Quantum Max Cut on a sawtooth chain of 3 triangles

On 7 qubits, hᵢⱼ = (1 − SWAPᵢⱼ)/2 projects on a singlet. Bound the top eigenvalue λ of Σ hᵢⱼ over the 9 edges 1–2, 1–3, 2–3, 3–4, 3–5, 4–5, 5–6, 5–7, 6–7.

Bounds are rounded outwards (lower ones down, upper ones up). Percentages come from the printed bounds.

Any state's score bounds λ from below. A maximum cut, {1,3,4,6,7} | {2,5}, misses 1–3, 3–4, 6–7, and scores 6/2 as a product state. Singlets on the matching 1–3, 4–5, 6–7 leave 1/4 on the other edges, and score 3 + 6/4 = 4.5.

From above, a star of d edges has Σh ≤ (d+1)/2, so the positive parts of 2⟨h⟩ − 1 form a fractional matching. Its dual, yᵢ + yⱼ ≥ 1 with y = 1/2 on every vertex, gives λ ≤ (9 + 3.5)/2 = 6.25.

Squares of Hermitian operators are nonnegative, and expand by h² = h and {hᵢⱼ, hᵢₖ} = (hᵢⱼ + hᵢₖ − hⱼₖ)/2. Images are under the 8 symmetries generated by (6 7), (1 2) and (1 6)(2 7)(3 5).
  (3 − 2(h₁₂ + h₁₃ + h₂₃))² = 9 − 6(h₁₂ + h₁₃ + h₂₃), weight 1, 2 images
  (3 − 2(h₃₄ + h₃₅ + h₄₅))² = 9 − 6(h₃₄ + h₃₅ + h₄₅), weight 1
The weighted sum is ≥ 0, with constant 2×9 + 9 = 27. Each coefficient of −h should reach 6:
  1–2, 6–7: 6
  1–3, 2–3, 5–6, 5–7: 6
  3–4, 4–5: 6
  3–5: 6
So λ ≤ 27/6 = 4.5.

The matching state attains this, so λ = 4.5 exactly, and the stars are 39% off. At level k of a hierarchy, a semidefinite program finds the best sum of squares of degree-k polynomials in Paulis or swaps:
  Pauli level 1 (7 moments): λ ≤ 5.6251, 25% off
  swap level 1 (30 moments): λ ≤ 4.50001, <0.001% off

Total spin 7/2 scores 0. For each lower total spin S, the top eigenvalue, and its bound from swap level 1 with ⟨hS²⟩ = S(S+1)⟨h⟩ imposed:
  S = 5/2, irrep [6,1], dimension 7 − 1 = 6: x/2 ≈ 2.725, where x² − 6x + 3 = 0; bound 2.725
  S = 3/2, irrep [5,2], dimension 21 − 7 = 14: x/2 ≈ 4.135, where x⁴ − 18x³ + 108x² − 248x + 168 = 0; bound 4.247
  S = 1/2, irrep [4,3], dimension 35 − 21 = 14: 4.5; bound 4.501
Only S = 1/2 has a bound reaching λ.